Temple and Schur bounds for Cu₃Mn as a centred triangle

Sites 1, 3, 4 are Cu²⁺ (s = 1/2); site 2 is Mn²⁺ (s = 5/2). H = Σ J Sᵢ·Sⱼ over 6 bonds (model values, cm⁻¹):
J = 40 on 3–4
J = 20 on 1–2
J = −11 on 1–3
J = 10 on 2–3
J = −10 on 1–4
J = 8 on 2–4
Bound E(S), the lowest energy of total spin S, and find the ground state's spin.

Bounds are rounded outwards (lower ones down, upper ones up), and the terms of Schur's sum are rounded up. Errors and differences come from the printed numbers.

With S(…) summing spins, H is H₀ = 20 S₁·S₂ + 40 S₃·S₄ + 8 S(1,2)·S(3,4) plus V = −19 S₁·S₃ − 18 S₁·S₄ + 2 S₂·S₃. If S(1,2) and S(3,4) have spins a and b, H₀ has Kambe's levels ε = 6 a(a+1) + 16 b(b+1) + 4 S(S+1) − 125. Piece by piece,
  −19 S₁·S₃ ≥ −19×(1/2)×(1/2) = −4.75
  −18 S₁·S₄ ≥ −18×(1/2)×(1/2) = −4.5
  2 S₂·S₃ ≥ −2×(1/2)×(5/2 + 1) = −3.5
So V ≥ −4.75 − 4.5 − 3.5 = −12.75.

By Weyl, a sector's nth level is at least its nth ε − 12.75; ρ is this bound for n = 2. Its first Kambe state has ⟨H⟩ = η ≥ E, where each bond of V adds J × projection factors × the dot product of the groups it joins. V's squared elements w to other states follow from 6j symbols, and only nonzero ones are listed. Temple gives E ≥ η − Σw/(ρ − η) if η < ρ. The Schur complement gives E ≥ L if L < ρ and Σ w/(ε − 12.75 − L) ≤ η − L.

S = 2, 3 multiplets: (a, b) = (2, 0) at ε = −65, (2, 1) at −33, (3, 1) at 3.
  η = −65 + 0 + 0 + 0 = −65, and ρ = −45.75.
  To (2, 1) at −33: w = (−19 + 18 − 7×2)²×1/24 = 9.375
  To (3, 1) at 3: w = (−19 + 18 − 2)²×7/48 = 1.3125
  Temple: E ≥ −65 − 10.6875/19.25 ≥ −65.556.
  Schur: L = −65.499 works, as 9.375/19.749 + 1.3125/55.749 ≤ 0.4748 + 0.0236 = 0.4984 ≤ 0.499.

S = 1, 1 multiplet: (a, b) = (2, 1) at ε = −49.
  η = −49 − 19×(−1/6)×(1/2)×(−3) − 18×(−1/6)×(1/2)×(−3) + 2×(7/6)×(1/2)×(−3) = −61.75, which is E.

Diagonalization certifies −65.33427 ≤ E(2) ≤ −65.33426. Errors from that upper end, relative to η − E ≈ −65 + 65.33426 = 0.33426, with Schur and Ritz keeping the lowest Kambe states exactly:
  Weyl: ≥ −77.75 (3714%)
  Temple: ≥ −65.556 (66%)
  1 state: ≥ −65.499 (49%), ≤ −65 (100%)
  2 states: ≥ −65.33446 (0.060%), ≤ −65.33382 (0.13%)
With the true second level, about −39.80, in place of ρ, Temple's formula would give −65 − 10.6875/25.2 ≈ −65.424, an error of 27%.

For other spins Weyl gives E(3) ≥ −21.75 from (2, 1), E(4) ≥ 46.25 from (3, 1). So S = 2 is lowest, by between −61.75 + 65.33426 = 3.58426 and −61.75 + 65.33427 = 3.58427 cm⁻¹.